An electron around a charged core in a spherical shell: local-energy bounds

In effective atomic units, H = −½∇² − 1/r acts in the 3D continuum region 2 < r < 8, with ψ = 0 on both walls. Bound E, the lowest level with ℓ = 1, from both sides. Levels are counted within that sector.

Bounds, including intermediate ones, are rounded outwards (lower ones down, upper ones up). Gaps and shortfalls come from the printed numbers.

Since −1/r ≥ −0.5, and the lowest level without it is at least 0.1828, E ≥ −0.3172. Removing the walls at r = 2 and 8 lowers every level, to the Coulomb level n = 1 + 1 = 2, so E ≥ −1²/(2·2²) = −0.1250. A share 0.83 of the kinetic energy holds −1/r above its level n = 2, −0.125/0.83. The other 0.17 sees the empty cavity, whose lowest level exceeds 0.1828, so E ≥ 0.17·0.1828 − 0.125/0.83 ≥ −0.1196.

Put r = 2 + 6x and write the radial function as f(x)/r. On 0 < x < 1,
  Hf = [−(1 + 6x + 9x²)f″ − (18 + 108x)f]/(72 + 432x + 648x²).
The boundary conditions are f(0) = 0 and f(1) = 0. If f > 0 inside, E lies between the extremes of the local energy e = Hf/f (Barta). For e to stay finite, f needs f″(0) = 0 and f″(1) = 0.

Degree 4 allows:
  f = x(1 − x)(1 + x − x²) = x − 2x³ + x⁴,
  f′ = 1 − 6x² + 4x³,
  f″ = −12x + 12x²,
  (72 + 432x + 648x²)·Hf = −6x − 48x² + 72x³ + 90x⁴ − 108x⁵,
  e = (−1 − 9x + 3x² + 18x³)/(12 + 84x + 168x² + 36x³ − 108x⁴).
Expand both polynomials in x^j(1 − x)^(4 − j):
j | numerator | denominator | ratio
0 | −1 | 12 | −0.083
1 | −13 | 132 | −0.098
2 | −30 | 492 | −0.061
3 | −7 | 672 | −0.010
4 | 11 | 192 | 0.057
The denominators are positive, so f has no other zero and e is a weighted mean of the ratios. Rows 1 and 4, rounded outwards, prove −0.099 ≤ E ≤ 0.058.

Degree 5 does better:
  f = x(1 − x)(5 + 5x − 9x² + 3x³) = 5x − 14x³ + 12x⁴ − 3x⁵,
  f′ = 5 − 42x² + 48x³ − 15x⁴,
  f″ = −84x + 144x² − 60x³,
  (72 + 432x + 648x²)·Hf = −6x − 180x² + 204x³ + 360x⁴ − 702x⁵ + 324x⁶,
  e = (−1 − 31x + 3x² + 63x³ − 54x⁴)/(60 + 420x + 792x² − 72x³ − 756x⁴ + 324x⁵).
Expand both polynomials in x^j(1 − x)^(5 − j):
j | numerator | denominator | ratio
0 | −1 | 60 | −0.0167
1 | −36 | 720 | −0.0500
2 | −131 | 3072 | −0.0426
3 | −124 | 5424 | −0.0229
4 | −48 | 3456 | −0.0139
5 | −20 | 768 | −0.0260
Rows 1 and 4, rounded outwards, prove −0.0500 ≤ E ≤ −0.0138. Subdivision sharpens that to −0.0386 ≤ E ≤ −0.0166, with e least near x = 0.17.

The next level in the sector is Δ ≈ 0.409 higher. Polynomials fitted to flatten e about a numerical solution's energy, checked exactly, give:
degree | lower | upper | gap/Δ | seconds
6 | −0.038 | −0.016 | 0.054 | 0.007
8 | −0.0302 | −0.0263 | 0.0095 | 0.01
10 | −0.02861 | −0.02807 | 0.0013 | 0.01
12 | −0.028391 | −0.028312 | 1.9e-4 | 0.02
15 | −0.0283543 | −0.0283501 | 1.0e-5 | 0.03
18 | −0.02835234 | −0.02835211 | 5.6e-7 | 0.04

At E ≈ −0.02835 the eigenfunction's series begins x − 2.66x³ + 10.2x⁵, and f/5 begins x − 2.8x³ + 2.4x⁴ − 0.6x⁵. The printed f of degree 5 has ⟨r⟩ ≈ 4.887, against 4.858 for the eigenfunction (both uncertified). Its bounds are 0.054 Δ apart, while its mean energy is only 1.8e-4 Δ above E (from unrounded values). The comparison bounds fall short of the best upper bound by 0.71 Δ (potential's minimum), 0.24 Δ (free atom) and 0.22 Δ (shared kinetic energy).

Local-energy bounds on the lowest level at four values of ℓ:
ℓ | lower | upper
0 | −0.07993 | −0.07992
1 | −0.02836 | −0.02835
2 | 0.06654 | 0.06655
3 | 0.19294 | 0.19295
So E lies above the lowest level of ℓ = 0, and below every level of ℓ = 2 and 3.